Young-diagram inequalities for the SU(5) J₂–J₃ chain

For each n ∈ ℤ, the site aₙ has five states (colours), P swaps two sites, and

H = Σₙ [P(aₙ, aₙ₊₂) + P(aₙ, aₙ₊₃)].

Bound the ground-state energy per site, e, in exact rationals.

Bounds are rounded outwards (lower ones down, upper ones up), but values after ≈ are rounded to the nearest. The gap and percentages come from the printed bounds.

Averaged over n, let x = ⟨P(aₙ, aₙ₊₂)⟩ and y = ⟨P(aₙ, aₙ₊₃)⟩, so that e = x + y. A block here is two groups of sites, with one coupling inside each and one between them. The sum P(A) of all swaps in a group equals Σ(column − row) over the boxes of its Young diagram, which has at most five rows and is written by row lengths. The swaps across are P(A; B) = P(A ∪ B) − P(A) − P(B), and α⊗β → γ gives the diagrams of A, B and A ∪ B. A block's lowest level is a linear inequality on the means, and a linear program combines these.

Single bonds give x ≥ −1 and y ≥ −1, so e ≥ −1 − 1 = −2. Such blocks of three, four, five or six gain nothing in x and y alone.

Bring in the uncoupled p = ⟨P(aₙ, aₙ₊₁)⟩, which must cancel in the end:
- 2P(a₁, a₂; a₄) − P(a₁, a₂) is least for [11]⊗[1] → [111], at 2(−3 + 1) − (−1) = −3, tied with [2]⊗[1] → [21], so 2x + 2y − p ≥ −3.
- P(a₁, a₂, a₅, a₆; a₃, a₄) − P(a₃, a₄) is least for [1111]⊗[2] → [21111], at (−9 + 6 − 1) − 1 = −5, tied with [211]⊗[11] → [21111], [211]⊗[2] → [2211] and [22]⊗[2] → [222], so 4x + 2y + p ≥ −5.
Then e = (1/6)(2x + 2y − p) + (1/6)(4x + 2y + p) + (1/3)y ≥ −1/2 − 5/6 − 1/3 = −5/3 ≈ −1.6667. An optimal point is x = −2/3, y = −1, p = −1/3.

Bring in the uncoupled q = ⟨P(aₙ, aₙ₊₄)⟩, r = ⟨P(aₙ, aₙ₊₅)⟩ and t = ⟨P(aₙ, aₙ₊₆)⟩, which must cancel in the end:
- 4P(a₁, a₂, a₆, a₇; a₄) − P(a₁, a₂, a₆, a₇) is least for [1111]⊗[1] → [11111], at 4(−10 + 6) − (−6) = −10, tied with [211]⊗[1] → [2111], [31]⊗[1] → [311] and [4]⊗[1] → [41], so 8x + 8y − 2p − q − 2r − t ≥ −10.
- 3P(a₁, a₂, a₆; a₃, a₄, a₇) − P(a₁, a₂, a₆) − P(a₃, a₄, a₇) is least for [111]⊗[21] → [21111], at 3(−9 + 3 − 0) − (−3) − 0 = −15, tied with [21]⊗[111] → [21111], [21]⊗[21] → [2211] and [3]⊗[3] → [33], so 9x + 5y + 4p − 2q + 2r + 3t ≥ −15.
- P(a₁, a₂, a₃, a₇; a₄, a₅) − P(a₄, a₅) is least for [1111]⊗[2] → [21111], at (−9 + 6 − 1) − 1 = −5, tied with [211]⊗[11] → [21111], [211]⊗[2] → [2211] and [22]⊗[2] → [222], so 3x + 3y + q ≥ −5.
- 2P(a₁, a₇; a₄) − P(a₁, a₇) is least for [11]⊗[1] → [111], at 2(−3 + 1) − (−1) = −3, tied with [2]⊗[1] → [21], so 4y − t ≥ −3.
Then e = (2/21)(2x + 2y − p) + (1/21)(4x + 2y + p) + (1/42)(8x + 8y − 2p − q − 2r − t) + (1/42)(9x + 5y + 4p − 2q + 2r + 3t) + (1/14)(3x + 3y + q) + (1/21)(4y − t) ≥ −2/7 − 5/21 − 5/21 − 5/14 − 5/14 − 1/7 = −34/21 ≈ −1.6190. An optimal point is x = −16/21, y = −6/7, p = −5/21, q = −1/7, r = −20/21, t = −3/7.

All two-group blocks of up to six among seven consecutive sites, with 6 unknowns, stay at −34/21. The uncoupled p, q, r and t were picked with hindsight, by trying subsets of the means in this program's certificate.

From above, take products of antisymmetrized blocks. A swap is −1 inside one, and between blocks its mean is the chance of equal colours. Periods of 1, 2, 3, 4 and 5 sites were searched.
- Single sites, repeated every four sites: give colour 1 to a₁, colour 2 to a₂, colour 3 to a₃ and colour 4 to a₄. Then x = 0 and y = 0, so e ≤ 0.
- Pairs, repeated every four sites: antisymmetrize a₁a₄ in colours {1, 2} and a₃a₆ in colours {3, 4}. Then x = 0 and y = (−2×1 + 2×0)/4 = −1/2, so e ≤ −1/2 = −0.5.
- Up to five sites, repeated every five sites: antisymmetrize a₁a₂a₃a₄a₅ in a singlet. Then x = (−3×1 + 2×1/5)/5 = −13/25 and y = (−2×1 + 3×1/5)/5 = −7/25, so e ≤ −4/5 = −0.8.

Numerically, weighted clusters of 7 sites certify e ≥ −1.437 (0.3 s), and a matrix-product state of bond dimension 32 certifies e ≤ −0.919 (17 s). The gap between the rational bounds −34/21 and −4/5 is 0.819, about 62% of the best upper bound's depth below the infinite-temperature energy of 0.4.

The matrix-product state has x = −0.505, y = −0.414, p = 0.122, q = 0.226, r = 0.016 and t = 0.159 (uncertified).